Closed-form bounds for an acyclic C₁₃H₁₅ radical in the Hubbard model

The molecule is C₁₃H₁₅, with the SMILES [CH2]C(=C)C(C=C(C=C)C=C)=CC=C. Its 13 carbons, numbered in that order, have one π orbital each, and the 12 bonds are 1–2–3, 4–5–6–7–8, 9–10, 11–12–13, 2–4, 4–11 and 6–9. The Hamiltonian is H = −t Σ hᵢⱼ + U Σ nᵢ↑nᵢ↓, where hᵢⱼ = Σσ (c†ᵢσ cⱼσ + h.c.) hops along a bond. Here t = 1 and U = 12, so energies are in units of t.

We bracket E₀, the lowest energy of this finite lattice model with 13 π electrons, from the bond graph and its spectrum. Working figures are rounded, while bounds come from interval arithmetic.

Bounds are rounded outwards (lower ones down, upper ones up), and working figures to the nearest. Gaps and percentages come from the printed bounds.

The graph is bipartite, with the seven atoms 1, 3, 4, 6, 8, 10 and 12 on one sublattice and six on the other, so by Lieb's theorem the ground state has spin 1/2. Its adjacency matrix A has one zero eigenvalue, and the others are ±x, where y = x² solves y⁶ − 12y⁵ + 52y⁴ − 101y³ + 89y² − 31y + 2 = 0. So x = 2.19714, 1.82601, 1.41421, 1, 0.86954 and 0.28665. Dropping the repulsion gives E₀ ≥ −2Σx ≥ −15.188.

Langer and Mattis's bound splits H − 39 by spin, into two copies of Tσ + 3Σsᵢ(nᵢσ − ½), where Tσ is one spin's hopping and sᵢ = 2nᵢ,−σ − 1 = ±1 is conserved. With s the diagonal matrix of those signs, each is at least −½tr√(A² + 9 − 3(As + sA)). Changing sign on one sublattice reverses only the last term, so by concavity it can be dropped:
E₀ ≥ 39 − tr√(A² + 9) ≈ 39 − 2(3.7185 + 3.5120 + 3.3166 + 3.1623 + 3.1235 + 3.0137) − 3 = −3.6932, and the certified bound is E₀ ≥ −3.694.

Counting closed walks avoids the eigenvalues. From tr A² = 24, Jensen's inequality gives E₀ ≥ 39 − 13√(24/13 + 9) ≥ −3.814. The graph has 12 bonds, 14 two-bond paths, 15 three-bond paths and three three-armed stars, so tr A⁴ = 2×12 + 4×14 = 80 and tr A⁶ = 2×12 + 12×14 + 6×15 + 12×3 = 318. The Gauss rule with these moments of y = x² has nodes at the roots of 232y² − 1107y + 616, 0.643 and 4.128, with weights 8.513 and 4.487. It can only overestimate √(y + 9), whose fourth derivative is negative, so E₀ ≥ −3.694, which recovers 100% of the 0.120 that Jensen lost at these digits.

For upper bounds, let the two spins fill the negative levels of −A with opposite staggered potentials ±Δ. At Δ = 5.8, with ω = √(x² + Δ²), each eigenvalue ±x contributes −x²/ω to the hopping energy and Δ/ω to the total staggered moment.

x | eigenvalues | ω | x²/ω | Δ/ω
2.19714 | 2 | 6.2022 | 0.7783 | 0.9352
1.82601 | 2 | 6.0807 | 0.5483 | 0.9538
1.41421 | 2 | 5.9699 | 0.3350 | 0.9715
1.00000 | 2 | 5.8856 | 0.1699 | 0.9855
0.86954 | 2 | 5.8648 | 0.1289 | 0.9890
0.28665 | 2 | 5.8071 | 0.0141 | 0.9988
0.00000 | 1 | 5.8000 | 0.0000 | 1.0000

The hopping energy is −3.9490, and the moment per atom is m = 0.97443. Each atom's double occupancy is (1 − mᵢ²)/4, and uneven moments only lower the total, so this spin-density wave's repulsion is at most 39(1 − m²) ≈ 1.9690, and E₀ ≤ −1.979. A self-consistent unrestricted determinant reaches −1.983, with |n↑ − n↓| = 0.99 (1, 3, 8, 10, 13), 0.97 (5, 7, 9, 11, 12) and 0.96 (2, 4, 6) on the atoms in brackets.

A product of singlets puts the two-electron ground state on 2–3, 4–11, 5–6, 7–8, 9–10 and 12–13 (6 − √40 = −0.3246 each), and leaves one electron on atom 1. The other six bonds average to zero, so E₀ ≤ −1.947.

With the unrestricted determinant, −3.694 ≤ E₀ ≤ −1.983, a gap of 86% of that state's binding energy from separate atoms. Redoing the closed-form constructions at other U gives:

U | E₀ ≥ | ≤ spin-density wave | ≤ product of singlets | gap to the best of these
0.5 | −13.800 | −13.572 | −10.593 | 1.7%
1 | −12.613 | −11.980 | −9.369 | 5.3%
2 | −10.688 | −9.065 | −7.416 | 18%
4 | −8.016 | −5.509 | −4.970 | 46%
8 | −5.133 | −2.932 | −2.832 | 75%
16 | −2.861 | −1.491 | −1.477 | 92%